Ring puckering of 1,3-oxathietane

Let x measure the puckering of the four-membered ring in 1,3-oxathietane (SMILES C1OCS1), as mass-weighted distance from planarity along a relaxed path, in units of 1.4 √u Å. In cm⁻¹, on the whole line,

H = −8.6 d²/dx² + V, V = 18.7x² + 238.3x⁴.

V was fitted to MP2/def2-TZVPP energies for |x| ≤ 1.2 (rms error 0.6 cm⁻¹); the rounded numbers define H. Bound the lowest even and odd levels, E₀ and E₁, and their difference δ. All claims are about this model, not about experiment.

Bounds, including derived ones and any figure marked "at most", are rounded outwards (lower ones down, upper ones up). Widths, ratios and the percentage come from the printed numbers.

V has a single minimum, at x = 0, with harmonic quantum 25.36. A tangent to V as a function of x² is an oscillator that lies under it:

V ≈ −5.362 + 90.19x² + 238.3(x² − 0.15)².

Dropping the last term gives E₀ ≥ 22.48, from −5.362 + √(8.6·90.19). That falls short of the best upper bound below by 25% of the zero-point energy, 29.78. The tangent at x² = 0.33 gives E₁ ≥ 90.75, from −25.951 + 3√(8.6·175.978).

Bazley and Fox keep part of what was dropped: R² ≥ RPR for any projector P. For that take

V = −772.092 + 876.58x² + 238.3(x² − 1.8)².

Its oscillator has states |n⟩ at −772.092 + 86.8250(2n + 1), and R = x² − 1.8 has ⟨n|R|n⟩ = 0.04952(2n + 1) − 1.8 and ⟨n + 2|R|n⟩ = 0.04952√((n + 1)(n + 2)). The rest of V is 238.3R². With P on the first N states of a given parity, only finitely many levels move. For N = 1, R|0⟩ = −1.75|0⟩ + 0.07004|2⟩, so the even block is

[44.92, −29.22; −29.22, −336.80],

with lowest eigenvalue at least −339.1; the first unmoved even level is 9.333. The smaller of the two bounds E₀, and is still below the tangent bound. Upper ends in the table are Ritz values in the same N + 1 states.

N | E₀ | E₁ | δ | width/final δ | time
1 | [−340, 32] | [−169, 109] | [−201, 449] | 8.7 | 6 ms
2 | [−4, 30] | [101.2, 104.6] | [71, 109] | 0.51 | 8 ms
3 | [29.767, 29.784] | [104.26, 104.38] | [74.47, 74.62] | 0.0020 | 8 ms
4 | [29.7775, 29.7833] | [104.357, 104.373] | [74.573, 74.596] | 0.00031 | 9 ms
5 | [29.783035, 29.783133] | [104.371704, 104.371766] | [74.58857, 74.58874] | 2.3×10⁻⁶ | 8 ms
6 | [29.7831194, 29.7831266] | [104.371720, 104.371763] | [74.588593, 74.588644] | 6.8×10⁻⁷ | 10 ms

The two brackets separate at N = 2. At N = 3 the lower bound on E₀ is off by at most 0.017 and the upper one by at most 0.00089. The last row also gives E₂ in [201.65060, 201.65084] and E₃ in [312.5999, 312.6014]. So the fundamental of 1,3-oxathietane is 2.941 times the harmonic one, and the next spacing, in [97.27883, 97.27912], is provably larger than δ.

With the same V and other masses, and R chosen afresh for each:

change | kinetic coefficient | N | E₀ | δ | lower end/74.588593
D for H throughout | 6.37 | 6 | [24.5657, 24.5658] | [61.342, 61.343] | 0.822
T for H throughout | 5.13 | 6 | [21.3888, 21.3889] | [53.289, 53.290] | 0.714

Gaps and ratios use the printed bounds unless stated. Intermediate decimals and uncertified values are each rounded from full precision. The final bounds are the row N = 6, and the worked block is the row N = 1.